Infinite repulsion and resonating singlets on a graph of seven sites and eleven bonds

N electrons, at most one to a site, have the one-particle Hamiltonian T for each spin. Enclose the lowest eigenvalue E₀ for
  (a) T = (−3c₁†c₂ − 2c₁†c₃ − 2c₁†c₄ − 2c₁†c₅ − 4c₂†c₃ − 4c₂†c₄ − 2c₂†c₅ + 2c₂†c₆ − 2c₂†c₇ − 4c₃†c₄ + c₆†c₇ + h.c.) − 2c₁†c₁ − 15c₂†c₂ − 5c₃†c₃ − 6c₄†c₄ − 6c₅†c₅ + c₆†c₆ + c₇†c₇; N = 6
  (b) T = (−2c₁†c₂ − c₁†c₃ − c₁†c₄ − c₁†c₅ − c₂†c₃ − c₂†c₄ − c₂†c₅ − c₂†c₆ − c₂†c₇ − c₃†c₄ − c₆†c₇ + h.c.) − 2c₁†c₁ − 4c₂†c₂ + c₃†c₃ + c₅†c₅ − c₆†c₆; N = 6
  (c) T = (−3c₁†c₂ − c₁†c₃ − c₁†c₄ − 4c₁†c₅ − c₂†c₃ − c₂†c₄ − 2c₂†c₅ − c₂†c₆ − c₂†c₇ − c₃†c₄ − c₆†c₇ + h.c.) − 8c₁†c₁ − 3c₂†c₂ + c₃†c₃ + c₄†c₄ − 5c₅†c₅; N = 6
  (d) T = (3c₁†c₂ − 2c₁†c₃ − 2c₁†c₄ − c₁†c₅ + c₂†c₃ + c₂†c₄ + c₂†c₅ + c₂†c₆ + c₂†c₇ − c₃†c₄ − c₆†c₇ + h.c.) − 7c₁†c₁ − 3c₂†c₂; N = 6

Bounds are rounded outwards (lower ones down, upper ones up). Percentages come from the rounded numbers as printed.

(a) Let P remove double occupancy, so that the Hamiltonian is H = PTP, summed over spins. For b = Σ vᵢcᵢ, the positive operator bPb†, summed over spins, acts as 2Σ vᵢ²(1 − nᵢ) minus the cross terms of b†b (Brandt and Giesekus). With b = c₁ + 2c₂ + 2c₃ + 2c₄, c₁ + c₂ + 2c₅, 2c₂ − c₆ + c₇, the vᵢ² add to (2, 9, 4, 4, 4, 1, 1), and
  H = Σ bPb† − 50 + 2n₁ + 3n₂ + 3n₃ + 2n₄ + 2n₅ + 3n₆ + 3n₇.
Filling the six sites with the smallest coefficients gives E₀ ≥ −50 + 15 = −35.

Apply every b† of both spins to the vacuum, and then P. Each Pb† annihilates the result, since Pb†P = Pb† and b†² = 0. Up to a common factor, each b†↑b†↓ places one singlet (i,j) = (c†ᵢ↑c†ⱼ↓ + c†ⱼ↑c†ᵢ↓)/√2 with amplitude vᵢvⱼ. Two coverings of the same sites form loops together, and overlap by (−½)^(N/2 − loops). Each row collects the coverings with the same empty sites:
empty sites | state | squared norm
1 | −8(2,5)(3,4)(6,7) | 64
2 | −8(1,5)(3,4)(6,7) | 64
3 | −4(1,4)(2,5)(6,7) − 8(1,5)(2,4)(6,7) | 16 + 64 − 32 = 48
4 | −4(1,3)(2,5)(6,7) − 8(1,5)(2,3)(6,7) | 16 + 64 − 32 = 48
5 | −4(1,2)(3,4)(6,7) | 16
6 | 16(1,5)(2,7)(3,4) | 256
7 | −16(1,5)(2,6)(3,4) | 256
The squares vanish on this state. Its energy is the rest of H with every nᵢ = 1, less the empty sites' coefficients averaged by these norms: ⟨H⟩ = −32 − (128·2 + 624·3)/752 = −1637/47 ≤ −34.8297.

Hence −35 ≤ E₀ ≤ −34.8297, a gap of 9.3% of the trial energy's depth below the best single configuration (at −33). Numerically (uncertified) E₀ ≈ −34.8817, so the lower bound has 69% of the slack.

(b) With b = c₁ + c₂ + c₃ + c₄, c₁ + c₂ + c₅, c₂ + c₆ + c₇, the vᵢ² add to (2, 3, 1, 1, 1, 1, 1), and
  H = Σ bPb† − 20 + 2n₁ + 2n₂ + 3n₃ + 2n₄ + 3n₅ + n₆ + 2n₇.
Filling the six sites with the smallest coefficients gives E₀ ≥ −20 + 12 = −8.

The projected product has the parts
empty sites | state | squared norm
1 | (2,5)(3,4)(6,7) | 1
2 | (1,5)(3,4)(6,7) | 1
3 | (1,4)(2,5)(6,7) + (1,5)(2,4)(6,7) | 1 + 1 − 1 = 1
4 | (1,3)(2,5)(6,7) + (1,5)(2,3)(6,7) | 1 + 1 − 1 = 1
5 | (1,2)(3,4)(6,7) | 1
6 | (1,5)(2,7)(3,4) | 1
7 | (1,5)(2,6)(3,4) | 1
So ⟨H⟩ = −5 − (4·2 + 2·3 + 1)/7 = −50/7 ≤ −7.1428.

Hence −8 ≤ E₀ ≤ −7.1428, a gap of 75% of the trial energy's depth below the best single configuration (at −6). Numerically E₀ ≈ −7.3876, so the lower bound has 71% of the slack.

(c) With b = c₁ + c₂ + c₃ + c₄, 2c₁ + c₂ + 2c₅, c₂ + c₆ + c₇, the vᵢ² add to (5, 3, 1, 1, 4, 1, 1), and
  H = Σ bPb† − 32 + 2n₁ + 3n₂ + 3n₃ + 3n₄ + 3n₅ + 2n₆ + 2n₇.
Filling the six sites with the smallest coefficients gives E₀ ≥ −32 + 15 = −17.

The projected product has the parts
empty sites | state | squared norm
1 | 2(2,5)(3,4)(6,7) | 4
2 | 4(1,5)(3,4)(6,7) | 16
3 | 2(1,4)(2,5)(6,7) + 4(1,5)(2,4)(6,7) | 4 + 16 − 8 = 12
4 | 2(1,3)(2,5)(6,7) + 4(1,5)(2,3)(6,7) | 4 + 16 − 8 = 12
5 | 2(1,2)(3,4)(6,7) | 4
6 | 4(1,5)(2,7)(3,4) | 16
7 | 4(1,5)(2,6)(3,4) | 16
So ⟨H⟩ = −14 − (36·2 + 44·3)/80 = −16.55.

Hence −17 ≤ E₀ ≤ −16.55, a gap of 29% of the trial energy's depth below the best single configuration (at −15). Numerically E₀ ≈ −16.7068, so the lower bound has 65% of the slack.

(d) With b = 2c₁ − c₂ + c₃ + c₄, c₁ − c₂ + c₅, c₂ − c₆ − c₇, the vᵢ² add to (5, 3, 1, 1, 1, 1, 1), and
  H = Σ bPb† − 26 + 3n₁ + 3n₂ + 2n₃ + 2n₄ + 2n₅ + 2n₆ + 2n₇.
Filling the six sites with the smallest coefficients gives E₀ ≥ −26 + 13 = −13.

The projected product has the parts
empty sites | state | squared norm
1 | −(2,5)(3,4)(6,7) | 1
2 | (1,5)(3,4)(6,7) | 1
3 | −2(1,4)(2,5)(6,7) − (1,5)(2,4)(6,7) | 4 + 1 − 2 = 3
4 | −2(1,3)(2,5)(6,7) − (1,5)(2,3)(6,7) | 4 + 1 − 2 = 3
5 | −(1,2)(3,4)(6,7) | 1
6 | −(1,5)(2,7)(3,4) | 1
7 | −(1,5)(2,6)(3,4) | 1
So ⟨H⟩ = −10 − (2·3 + 9·2)/11 = −134/11 ≤ −12.1818.

Hence −13 ≤ E₀ ≤ −12.1818, a gap of 38% of the trial energy's depth below the best single configuration (at −10). Numerically E₀ ≈ −12.2187, so the lower bound has 95% of the slack.